The best order of 5 unequal ions in a quartic well

5 classical particles move on the x axis: 2 of kind A (charge q = 1, trap energy 0.25x⁴), 1 of kind B (charge q = 6, trap energy 1.5x⁴) and 2 of kind C (charge q = 9, trap energy 2.25x⁴). A pair at distance r adds qq′/r. Find the order in the ground state, and enclose its energy E₀.

Bounds, including the cost of other orders, are rounded outwards (lower ones down, upper ones up), and the closest rival's energy down and its slack up. Percentages come from the printed bounds.

In a fixed order each pair energy is convex in x′ − x, so it lies above its tangent at trial positions, a constant force qq′/r². The particles then decouple. With G the net force on one from the others, minimizing qx⁴/4 − Gx gives E ≥ E_trial − Σ [qx⁴/4 − Gx + ¾(G⁴/q)^(1/3)] for that whole order. Take ACABC at −2.34, −1.44, −0.53, 0.27, 1.64. For each later particle, a row gives the distance, the pair energy and the force on that particle.
A₁ | 0.9, 10, 11.111 | 1.81, 0.5525, 0.305 | 2.61, 2.2989, 0.881 | 3.98, 2.2613, 0.568
C₂ | 0.91, 9.8901, 10.868 | 1.71, 31.5789, 18.467 | 3.08, 26.2987, 8.539
A₃ | 0.8, 7.5, 9.375 | 2.17, 4.1475, 1.911
B₄ | 1.37, 39.4161, 28.771
particle | G | qx³ | slack
A₁ | −12.865 | −12.813 | 8.3×10⁻⁵
C₂ | −26.763 | −26.874 | 0.00011
A₃ | −0.113 | −0.149 | 0.00081
B₄ | −0.048 | 0.118 | 0.028
C₅ | 39.789 | 39.698 | 5.6×10⁻⁵
The rows' pair energies sum to 15.1127 + 67.7677 + 11.6475 + 39.4161, and the trap adds 33.4742. The minimum for ACABC is therefore in [167.389, 167.419].

trial for ACABC | lower | upper | gap/E₀
equal spacing 1 from −2.5, matched to the equilibrium | 100 | 174 | 44%
equilibrium rounded to 0.1 | 164.5 | 167.7 | 1.9%
equilibrium rounded to 0.01 | 167.389 | 167.419 | 0.018%
equilibrium rounded to 0.001 | 167.41781 | 167.41796 | 9.0×10⁻⁵%

The closest rival, ACBAC, taken at −2.344, −1.442, −0.045, 0.743, 1.637, has the unbalanced forces 0.009, −0.051, 0.055, −0.018, −0.021, so it can't go below its energy less its slack, 167.547 − 0.012 = 167.535. Certifying all 16 orders (up to reflection) at their equilibria, in interval arithmetic, took 0.03 s.
rank | order | spacings | E, at least
1 | ACABC | 0.90, 0.91, 0.80, 1.37 | 167.41794
2 | ACBAC | 0.90, 1.40, 0.79, 0.89 | 167.547
3 | ACBCA | 0.91, 1.43, 1.43, 0.91 | 167.549
4 | CABAC | 0.88, 0.77, 0.77, 0.88 | 167.656
5 | CAABC | 0.84, 0.38, 0.74, 1.35 | 168.050
6 | AACBC | 0.39, 0.82, 1.45, 1.40 | 168.69
7 | ACACB | 0.91, 0.95, 0.99, 1.32 | 169.29
8 | BCAAC | 1.31, 0.91, 0.40, 0.87 | 169.66
9 | ABCAC | 0.75, 1.35, 0.97, 0.93 | 169.82
10 | ABCCA | 0.76, 1.37, 1.65, 0.91 | 170.14
11 | BACAC | 0.72, 0.88, 0.96, 0.92 | 170.15
12 | ACCAB | 0.91, 1.63, 0.90, 0.73 | 170.41
13 | ABACC | 0.75, 0.74, 0.92, 1.59 | 170.47
14 | AACCB | 0.39, 0.83, 1.68, 1.34 | 170.90
15 | AABCC | 0.38, 0.68, 1.39, 1.61 | 171.25
16 | BAACC | 0.68, 0.37, 0.87, 1.57 | 171.33
The first equilibrium's energy is at most 167.41795. So 167.41794 ≤ E₀ ≤ 167.41795, and the ground state is ACABC. Any inequivalent order costs at least 0.12 more, about 0.072% of E₀.